Ground-state bootstrap of three planar rotors with chiral coupling

The angles φⱼ have period 2π, and nⱼ = −i ∂/∂φⱼ has no cut-off. H = 0.5n₁² + 0.5n₂² + n₃² + V, with
  V = 2 cos φ₁ − cos φ₃ + 3 sin(φ₁ − φ₃) + 3 sin(φ₁ − φ₂).
Bound the ground energy E₀ on both sides.

Bounds are rounded outwards (lower ones down, upper ones up). Gaps and growth factors come from the printed numbers.

For an angle θ, write i[H, θ] = 2κm with [θ, m] = i, and V′ = i[m, V]. The stationarity of m sin tθ is the recursion 2κt⟨m cos tθ m⟩ = ⟨V′ sin tθ⟩ − ½κt³⟨cos tθ⟩. For instance, at t = 1:
  θ = φ₁: κ = 0.5, m = n₁, V′ = −2 sin φ₁ + 3 cos(φ₁ − φ₃) + 3 cos(φ₁ − φ₂)
    ⟨m cos θ m⟩ = −1 − 0.25⟨cos φ₁⟩ + 1.5⟨sin φ₂⟩ + 1.5⟨sin φ₃⟩ + ⟨cos 2φ₁⟩ + 1.5⟨sin(2φ₁ − φ₃)⟩ + 1.5⟨sin(2φ₁ − φ₂)⟩
  θ = φ₁ − φ₃: κ = 1.5, m = (n₁ − 2n₃)/3, V′ = (−2 sin φ₁ − 2 sin φ₃ + 9 cos(φ₁ − φ₃) + 3 cos(φ₁ − φ₂))/3
    ⟨m cos θ m⟩ = (4⟨cos φ₁⟩ − 4⟨cos φ₃⟩ − 9⟨cos(φ₁ − φ₃)⟩ + 6⟨sin(φ₂ − φ₃)⟩ + 4⟨cos(2φ₁ − φ₃)⟩ − 4⟨cos(φ₁ − 2φ₃)⟩ + 18⟨sin(2φ₁ − 2φ₃)⟩ + 6⟨sin(2φ₁ − φ₂ − φ₃)⟩)/36
  θ = φ₁ − φ₂: κ = 1, m = 0.5n₁ − 0.5n₂, V′ = −sin φ₁ + 1.5 cos(φ₁ − φ₃) + 3 cos(φ₁ − φ₂)
    ⟨m cos θ m⟩ = −0.25⟨cos φ₂⟩ − 0.25⟨cos(φ₁ − φ₂)⟩ − 0.375⟨sin(φ₂ − φ₃)⟩ + 0.25⟨cos(2φ₁ − φ₂)⟩ + 0.375⟨sin(2φ₁ − φ₂ − φ₃)⟩ + 0.75⟨sin(2φ₁ − 2φ₂)⟩

For a real periodic F, H is the local energy ε = (H exp F)/exp F plus a positive form in the operators ∂ⱼ − ∂ⱼF. Take
  F = −0.6 cos φ₁ + 0.3 cos φ₃ − 0.7 sin(φ₁ − φ₃) − 0.8 sin(φ₁ − φ₂)
  ∂₁F = 0.6 sin φ₁ − 0.7 cos(φ₁ − φ₃) − 0.8 cos(φ₁ − φ₂)
  ∂₂F = 0.8 cos(φ₁ − φ₂)
  ∂₃F = −0.3 sin φ₃ + 0.7 cos(φ₁ − φ₃)
  ε = −0.8225 + 1.7 cos φ₁ + 0.21 sin φ₁ + 0.24 sin φ₂ − 0.7 cos φ₃ + 0.21 sin φ₃ + 0.09 cos 2φ₁ + 1.95 sin(φ₁ − φ₃) + 2.2 sin(φ₁ − φ₂) − 0.28 cos(φ₂ − φ₃) + 0.045 cos 2φ₃ + 0.21 sin(2φ₁ − φ₃) + 0.24 sin(2φ₁ − φ₂) − 0.21 sin(φ₁ − 2φ₃) − 0.3675 cos(2φ₁ − 2φ₃) − 0.28 cos(2φ₁ − φ₂ − φ₃) − 0.32 cos(2φ₁ − 2φ₂)
A sum of squares proves ε ≥ −6.17, so E₀ ≥ −6.17.

At level L, an operator O combines products of up to L of V's exponentials, and of up to L − 1 with one nⱼ. Every state has ⟨O†O⟩ ≥ 0, and the ground state is stationary and has ⟨O†[H, O]⟩ ≥ 0 too. The least and greatest ⟨H⟩ that they allow bound E₀, by exactly checked semidefinite duals. The gap is from the lower bound to the best trial energy, relative to the zero-point energy, E₀ − min V ≈ 3.12.

L | operators | lower, from ⟨O†O⟩ alone | lower | upper | gap | seconds
1 | 12 | −5.52 | −5.47 | none | 0.074 | 0.1
2 | 62 | −5.255 | −5.2427 | −4.52 | 0.0012 | 36

Trial states give E₀ ≤ −4.99 (a product state) and E₀ ≤ −5.2390 (all |nⱼ| ≤ 9). With constraints left out at level 2:

restriction | lower | distance from the best trial energy grows by
⟨O†[H, O]⟩ ≥ 0 only at level 1, stationarity kept | −5.254 | ×4.1
no new operator uses φ₁ | −5.2481 | ×2.5
no new operator uses φ₁ − φ₂ | −5.307 | ×18

The constraints bound other means too. The last two columns are uncertified.

mean of | certified at level 2, with ⟨H⟩ ≤ the trial energy | an optimum of ⟨O†O⟩ ≥ 0 at level 1 | product state
sin(φ₁ − φ₂) | [−0.8083, −0.8041] | −0.81 | −0.77
sin(φ₁ − φ₃) | [−0.7401, −0.7342] | −0.74 | −0.69
cos φ₁ | [−0.8048, −0.8014] | −0.80 | −0.85
cos φ₃ | [0.4526, 0.4576] | 0.45 | 0.49

The harmonic approximation min V + ½Σω, with min V ≈ −8.354 and ω ≈ 0.92, 2.20, 3.47, gives −5.059, which is provably too high.